Closed-walk bounds for the Γ-matrix Kitaev model on a modulated diamond lattice, K = (1, 2, 3)

Spins 3/2, each with five anticommuting Hermitian matrices Γ that square to 1, sit on an infinite diamond lattice with a periodic pattern of couplings. Its 3D cell has eight sites (A1 to A4, B1, B2, C1, C2), and B2(0,0,−1) is B2 shifted by (0,0,−1) cells. Each cell's 16 bonds form three symmetry classes:
class 1, K₁ = 1: A1–B2(0,0,−1), A2–B1, A3–B2, A4–B1 (making three-site paths)
class 2, K₂ = 2: A1–C1, A1–C2, A2–C1(0,1,0), A2–C2(0,1,1), A3–C1, A3–C2(−1,0,1), A4–C1(1,1,0), A4–C2(0,1,0) (making sheets)
class 3, K₃ = 3: A1–B1, A2–B2, A3–B1(−1,0,0), A4–B2(1,0,−1) (making three-site paths)
A site uses a different Γ for each of its bonds in H = Σ K ΓᵢΓⱼ. Bound the ground-state energy per site, e, without assuming a flux sector.

Bounds are rounded outwards (lower ones down, upper ones up), and any percentage after “over” down. Gaps come from the printed bounds.

Kitaev's mapping turns H into free Majorana fermions with conserved bond signs uᵢⱼ = −uⱼᵢ = ±1. For the best signs, e = −⟨|ε|⟩/2, averaged over the eigenvalues ε of Mᵢⱼ = iKuᵢⱼ. Row sums show |ε| ≤ 8. The moments μₙ = ⟨εⁿ⟩ count closed walks, and odd loops cancel against their reverses. Let w₁, w₂, w₃ be the mean product of iu around these loops, from −1 (π flux) to 1:
w₁: A1–B1–A3(1,0,0)–C2(0,0,1)–A2(0,−1,0)–C1, four hexagons a cell
w₂: A1–B1–A2–B2–A3–C1, eight hexagons a cell
w₃: A1–C1–A2(0,−1,0)–B1(0,−1,0)–A4(0,−1,0)–C2, four hexagons a cell
With ΣK² = 18 at A1, 20 at B1 and 16 at C1,
  μ₂ = 18
  μ₄ = 538
  μ₆ = 18696 + 864w₁ + 432w₂ + 96w₃
  μ₈ = 702382 + 82944w₁ + 47232w₂ + 11264w₃ + 7108v
where −1 ≤ v ≤ 1 averages the 24 further loops a cell that 8 steps can trace.

Cauchy–Schwarz gives e ≥ −√μ₂/2 ≥ −2.1214. An even polynomial that touches t = |ε| from above at 3 and 6 uses more:
  32076 + 6075t² − 108t⁴ + t⁶ − 26244t = (t − 3)²(t − 6)²(99 + 18t + t²) ≥ 0.
Averaging gives 26244⟨|ε|⟩ ≤ 102018 + 864w₁ + 432w₂ + 96w₃, which is at most 103410, at w₁ = 1, w₂ = 1 and w₃ = 1. So e ≥ −1915/972 > −1.9702.

For a trial sector, take u = 1 along each bond as listed, but −1 on A1–B2(0,0,−1), A2–C2(0,1,1), A4–C1(1,1,0) and A3–B1(−1,0,0), repeated in every cell. Then w₁ = 1, w₂ = 1 and w₃ = 1, and this sector has μ₄ = 538 and μ₆ = 20088. Hölder's inequality gives e ≤ −√(μ₂³/μ₄)/2 ≤ −1.6462, and polynomials under |ε| of degree 8, 12 and 32 give −1.8187, −1.8763 and −1.9186. An uncertified band sum is −1.9234.

Any even polynomial above |ε| on [0, 8] bounds e from below once every loop is given its worst flux. A linear program picks one of each degree, and Sturm's theorem checks it. The last two columns describe the uncertified optimum, and like the gap they use the loop relations.
degree | loop types | e ≥ | with loop relations | relative gap to −1.9186 | touches at t | w₁, w₂, w₃
2 | 0 | −2.1214 | −2.1214 | 11% | 4.2 | –
4 | 0 | −2.0264 | −2.0264 | 5.6% | 3.7, 8.0 | –
6 | 3 | −1.9681 | −1.9681 | 2.6% | 2.9, 6.3 | 1, 1, 1
8 | 9 | −1.9568 | −1.9516 | 1.7% | 2.6, 5.7, 8.0 | 1, 1, 1
10 | 35 | −1.9480 | −1.9402 | 1.1% | 2.2, 5.0, 7.2 | 1, 1, 1
12 | 152 | −1.9480 | −1.9357 | 0.89% | 2.1, 4.6, 6.7, 8.0 | 1, 1, 1
The 3750 loop relations at degree 12 are among the linear inequalities that follow when two loops' signs fix that of a third.

The best lower bound is the table's entry for degree 12 with loop relations, from a separate polynomial that isn't printed. So −1.9357 ≤ e ≤ −1.9186. At degree 12 with the loop relations, w₁ ≤ 0.35 would force e ≥ −1.9184, so over 67% of those hexagons have zero flux. The 0.0171 between the bounds is too wide for this energy argument to fix the sign of w₂ or w₃.